Spectral gap of a quantum graph with ten vertices and 18 wires

The wires are BC, DE, EF, HI of length 1; AE, CD, GH, IJ of length 2; BF, CE, EH, FI of length 3; AB, AG, AJ, CJ, DH, FG of length 4. The Hamiltonian is −d²/dx², with ψ continuous and outgoing slopes that add up to zero at each vertex, so λ₁ = 0. Bound the gap λ₂. How far does it fall when a wire is cut at its midpoint?

Bounds are rounded outwards (lower ones down, upper ones up). Percentages and ratios come from the printed bounds.

No single cut disconnects the graph, so rearrangement compares it with a ring of the same length 48: λ₂ ≥ π²/576 ≥ 0.0171.

From above, take ψ linear on each wire, with A = −1, B = −7, C = −7, D = −2, E = 0, F = 2, G = 11, H = 6, I = 3, J = −5.

wire | ℓ | ∫ψ′² | ∫ψ | ∫ψ²
AB | 4 | 9 | −16 | 76
AE | 2 | 1/2 | −1 | 2/3
AG | 4 | 36 | 20 | 148
AJ | 4 | 4 | −12 | 124/3
BC | 1 | 0 | −7 | 49
BF | 3 | 27 | −15/2 | 39
CD | 2 | 25/2 | −9 | 134/3
CE | 3 | 49/3 | −21/2 | 49
CJ | 4 | 1 | −24 | 436/3
DE | 1 | 4 | −1 | 4/3
DH | 4 | 16 | 8 | 112/3
EF | 1 | 4 | 1 | 4/3
EH | 3 | 12 | 9 | 36
FG | 4 | 81/4 | 26 | 196
FI | 3 | 1/3 | 15/2 | 19
GH | 2 | 25/2 | 17 | 446/3
HI | 1 | 9 | 9/2 | 21
IJ | 2 | 32 | −2 | 38/3
all | 48 | 2597/12 | 3 | 3199/3

With its mean removed, λ₂ ≤ (2597/12)/(3199/3 − 3²/48) = 10388/51175 ≤ 0.2030.

On all such functions, ∫ψ′² − 0.18∫ψ² has the diagonal (0.41, 1.103, 1.483, 1.33, 2.567, 1.257, 0.4, 1.483, 1.473, 0.4) and the off-diagonals −1.03 for ℓ = 1, −0.56 for ℓ = 2, −0.4233 for ℓ = 3 and −0.37 for ℓ = 4. Of its pivots 0.410, 0.769, 0.105, −1.67, 18.6, 1.95, 0.351, 1.15, 0.621, 0.274, one is negative, so these functions' gap exceeds 0.18. The rest of a general ψ vanishes at the vertices, adds its energy without a cross term, and costs at least π²/16. By Cauchy–Schwarz, 1/λ₂ ≤ 1/0.18 + 16/π², so λ₂ ≥ 0.1393. Dividing the wires into equal elements, the same two arguments give:

length | nodes | lower | upper | width/upper | time
1 | 40 | 0.1687 | 0.1717 | 1.7% | 4 ms
1/2 | 88 | 0.16914 | 0.16988 | 0.44% | 8 ms
1/4 | 184 | 0.16924 | 0.16943 | 0.11% | 40 ms
1/8 | 376 | 0.169270 | 0.169317 | 0.028% | 0.2 s

On a wire of length ℓ, a solution of energy k² is fixed by its end values, which allows an exact count. The number of levels below k² is Σ⌊kℓ/π⌋ plus the number of negative Gaussian pivots of the vertex matrix with diagonal Σ cot kℓ and off-diagonals −1/sin kℓ.

Here every kℓ is below π, so only the pivots count.

k | pivots, A to J | count
0.41143 | 0.703, 1.14, −2.01, 4.07, 14.1, 3.87, 0.541, 2.33, 0.952, 0.00034 | 1
0.41144 | 0.702, 1.13, −2.02, 4.07, 14.1, 3.87, 0.541, 2.32, 0.951, −0.00034 | 2

The count alone gives 0.1692746 ≤ λ₂ ≤ 0.1692829, and its lower bound is 9.9 times the first one.

A cut only removes a constraint, so it cannot raise λ₂. The same count is repeated for each wire.

cut | trial ψ at its vertices | new λ₂ ≥ | new λ₂ ≤ | change of midpoint
AG | −1, 11 | 0.10346 | 0.10347 | −39%
BF | −7, 2 | 0.12869 | 0.12870 | −24%
FG | 2, 11 | 0.12132 | 0.12133 | −28%
DH | −2, 6 | 0.14019 | 0.14020 | −17%
IJ | 3, −5 | 0.091435 | 0.091437 | −46%
CE | −7, 0 | 0.14917 | 0.14918 | −12%
AB | −1, −7 | 0.12565 | 0.12566 | −26%
EH | 0, 6 | 0.14753 | 0.14754 | −13%
CD | −7, −2 | 0.13884 | 0.13885 | −18%
GH | 11, 6 | 0.10255 | 0.10256 | −39%
AJ | −1, −5 | 0.11029 | 0.11030 | −35%
HI | 6, 3 | 0.11140 | 0.11141 | −34%
CJ | −7, −5 | 0.11086 | 0.11087 | −35%
DE | −2, 0 | 0.15453 | 0.15454 | −8.7%
EF | 0, 2 | 0.13690 | 0.13691 | −19%
AE | −1, 0 | 0.11166 | 0.11167 | −34%
FI | 2, 3 | 0.15143 | 0.15144 | −11%
BC | −7, −7 | 0.12248 | 0.12249 | −28%

Among these, the largest fall is 46%, for IJ.